The 5pπ level of ON¹⁴⁺ at R = 2.5 bohr

An electron in ℝ³ has H = −½Δ − 8/r_A − 7/r_B in atomic units, with A and B fixed 2.5 apart. In ξ = (r_A+r_B)/2.5 and η = (r_B−r_A)/2.5, 5pπ has axial angular momentum m = 1, 3 nodes in ξ and no node in η. We enclose the 5pπ eigenvalue E.

Bounds are rounded outwards (lower ones down, upper ones up). Gaps and percentages come from the printed numbers, unless stated otherwise.

At R = 0 the level is the 5p state of charge 15, at −9/2. At large R, 5pπ becomes A's n = 5 parabolic state with n₁ = 3, n₂ = 0, at −32/25.

With E = −(8/25)p², 2r_Ar_B(H−E) splits into
X = −∂(ξ²−1)∂ + 1/(ξ²−1) + p²(ξ²−1) − 37.5ξ on ξ > 1 and Y = −∂(1−η²)∂ + 1/(1−η²) + p²(1−η²) − 2.5η on |η| < 1.
Let α be X's fourth eigenvalue, and β Y's lowest. Both grow with p, and they cancel at the p of 5pπ. So any p and λ with α ≥ λ ≥ −β prove E ≥ −(8/25)p², and the reverse inequalities prove the reverse.

For a lower bound take p = 2.92 and λ = −7.2, and put ν = 37.5/2p = 1875/292 and x = 5.84(ξ−1). Expand in Laguerre functions, f = √x e^(−x/2) Σ cₖLₖ⁽¹⁾(x), whose squared norms go as the binomials C(k+1,1). X is the diagonal 11.68(k+1) − ν(ν−1) − 37.5, plus D†D with D = x d/dx + x/2 − 1583/292, minus 2.92/(x+11.68). D†D is a sum of squares that link neighbouring k. The last term is −1/4 plus more squares, since f²x/(x+11.68) is the minimum of (f−d)² + xd²/11.68 over a second series d with coefficients dₖ. Dropping the squares that reach k ≥ 5 can only lower X + 7.2. It leaves a diagonal tail ≥ 4.71 and this form, exact in the proof and rounded here:
−53.68c₀² − 84.00c₁² − 90.96c₂² − 74.56c₃² − 34.80c₄² + (4.921c₀ + 2c₁)² + 2(3.921c₁ + 3c₂)² + 3(2.921c₂ + 4c₃)² + 4(1.921c₃ + 5c₄)² + 0.25(c₀ − d₀)² + 0.5(c₁ − d₁)² + 0.75(c₂ − d₂)² + (c₃ − d₃)² + 1.25(c₄ − d₄)² + 0.04281(d₀ − d₁)² + 0.1284(d₁ − d₂)² + 0.2568(d₂ − d₃)² + 0.4281(d₃ − d₄)².
Gaussian elimination, here and below on the exact form, gives the pivots 0.293 (d₀), −29.4 (c₀), 0.665 (d₁), −45.9 (c₁), 1.11 (d₂), −35.1 (c₂), 1.63 (d₃), 23.3 (c₃), 1.56 (d₄), 2.81 (c₄). Each negative one counts an eigenvalue under λ, and with 3 negative pivots, α ≥ −7.2.

On series Σ (2l+1)uₗPₗ⁽¹⁾(η) of associated Legendre functions, Y − 7.2 has the form Σ C(l+1,2)[(2l+1)(l²+l−9.7)uₗ² + 2.5(l+2)(uₗ−uₗ₊₁)² + 8.5264(l+2)(l+3)(uₗ−uₗ₊₂)²/(2l+3)]. Dropping the squares that reach l ≥ 5 leaves a tail ≥ 20.3 and this symmetric 4×4 band matrix:
l | diagonal | to l+1 | to l+2 | pivot
1 | 4.863 | −7.5 | −20.46 | 4.86
2 | 55.08 | −30 | −73.08 | 43.5
3 | 222.1 | −75 | – | 48.9
4 | 1075 | – | – | 301
With no negative pivot, β ≥ 7.2 and E ≥ −(8/25)(2.92)² ≥ −2.729.

For an upper bound keep every square, but set the coefficients with k ≥ 5 or l ≥ 5 to zero, which can only raise α and β. At p = 2.89, λ = −7.7 and ν = 1875/289, X + 7.7 gives
−54.09c₀² − 85.07c₁² − 92.92c₂² − 77.66c₃² − 39.27c₄² + (4.988c₀ + 2c₁)² + 2(3.988c₁ + 3c₂)² + 3(2.988c₂ + 4c₃)² + 4(1.988c₃ + 5c₄)² + 5(0.9879c₄)² + 0.25(c₀ − d₀)² + 0.5(c₁ − d₁)² + 0.75(c₂ − d₂)² + (c₃ − d₃)² + 1.25(c₄ − d₄)² + 0.04325(d₀ − d₁)² + 0.1298(d₁ − d₂)² + 0.2595(d₂ − d₃)² + 0.4325(d₃ − d₄)² + 0.6488d₄²,
with pivots 0.293 (d₀), −29.2 (c₀), 0.667 (d₁), −45.7 (c₁), 1.11 (d₂), −35.5 (c₂), 1.63 (d₃), 22.5 (c₃), 2.21 (d₄), −3.49 (c₄), so α < −7.7. Y − 7.7 gives Σ C(l+1,2)[(2l+1)(l²+l−10.2)uₗ² + 2.5(l+2)(uₗ−uₗ₊₁)² + 8.3521(l+2)(l+3)(uₗ−uₗ₊₂)²/(2l+3)], which is about −6.0 at (u₁, u₂, u₃, u₄) = (13, 3, 1, 0). So β < 7.7 and E < −2.672.

Keeping N Laguerre and L Legendre terms, and tuning p, gives these bounds on E. The spreads are the distances between the two bounds on α, and on β, at the true p.
N | L | α spread | β spread | lower | upper | gap/(−E) | time
0 | 0 | – | – | −4.36 | none | – | 7 ms
5 | 2 | 0.2 | 7 | −3.09 | −2.65 | 16% | 7 ms
5 | 4 | 0.2 | 0.4 | −2.719 | −2.684 | 1.3% | 7 ms
6 | 6 | 7×10⁻⁶ | 0.002 | −2.69390 | −2.69378 | 0.0045% | 9 ms
6 | 8 | 7×10⁻⁶ | 3×10⁻⁶ | −2.69378499 | −2.69378445 | 2.0×10⁻⁵% | 10 ms
8 | 10 | 3×10⁻⁹ | 2×10⁻⁹ | −2.69378470881 | −2.69378470855 | 9.7×10⁻⁹% | 20 ms
The first row, with no squares, solves 16p + 18.75/p − 351.5625/p² = 38.25. With long cuts but one whole group of squares omitted, the bound is −3.62 without D†D (34% too low), −3.08 without p²(1−η²) (14% too low), −2.792 without 2.5(1−η) (3.6% too low) and −2.6979 without the differences of the dₖ (0.15% too low).

Uncertified, the eigenfunctions of X and Y for 5pπ have ⟨ξ⟩ = 2.225, ⟨ξ²⟩ = 6.314, ⟨η⟩ = 0.463 and ⟨η²⟩ = 0.372. So ⟨1/r_A⟩ = (4/5)(2.225 + 0.463)/(6.314 − 0.372) = 0.362, ⟨1/r_B⟩ = (4/5)(2.225 − 0.463)/(6.314 − 0.372) = 0.237. Their unrounded values give ⟨−½Δ⟩ = 1.86 and, by the virial theorem, dE/dR = 0.33.

Changing the number of η nodes from 0, cuts that reach a gap of 0.01% before rounding give:
level | ξ, η nodes | p | N | L | E
5pπ | 3, 0 | 2.9 | 6 | 6 | [−2.6939, −2.6937]
6dπ | 3, 1 | 2.8 | 6 | 6 | [−2.5154, −2.5152]
7fπ | 3, 2 | 2.6 | 7 | 7 | [−2.2391, −2.2389]
8gπ | 3, 3 | 2.4 | 7 | 8 | [−1.8984, −1.8982]
9hπ | 3, 4 | 2.2 | 8 | 8 | [−1.5340, −1.5337]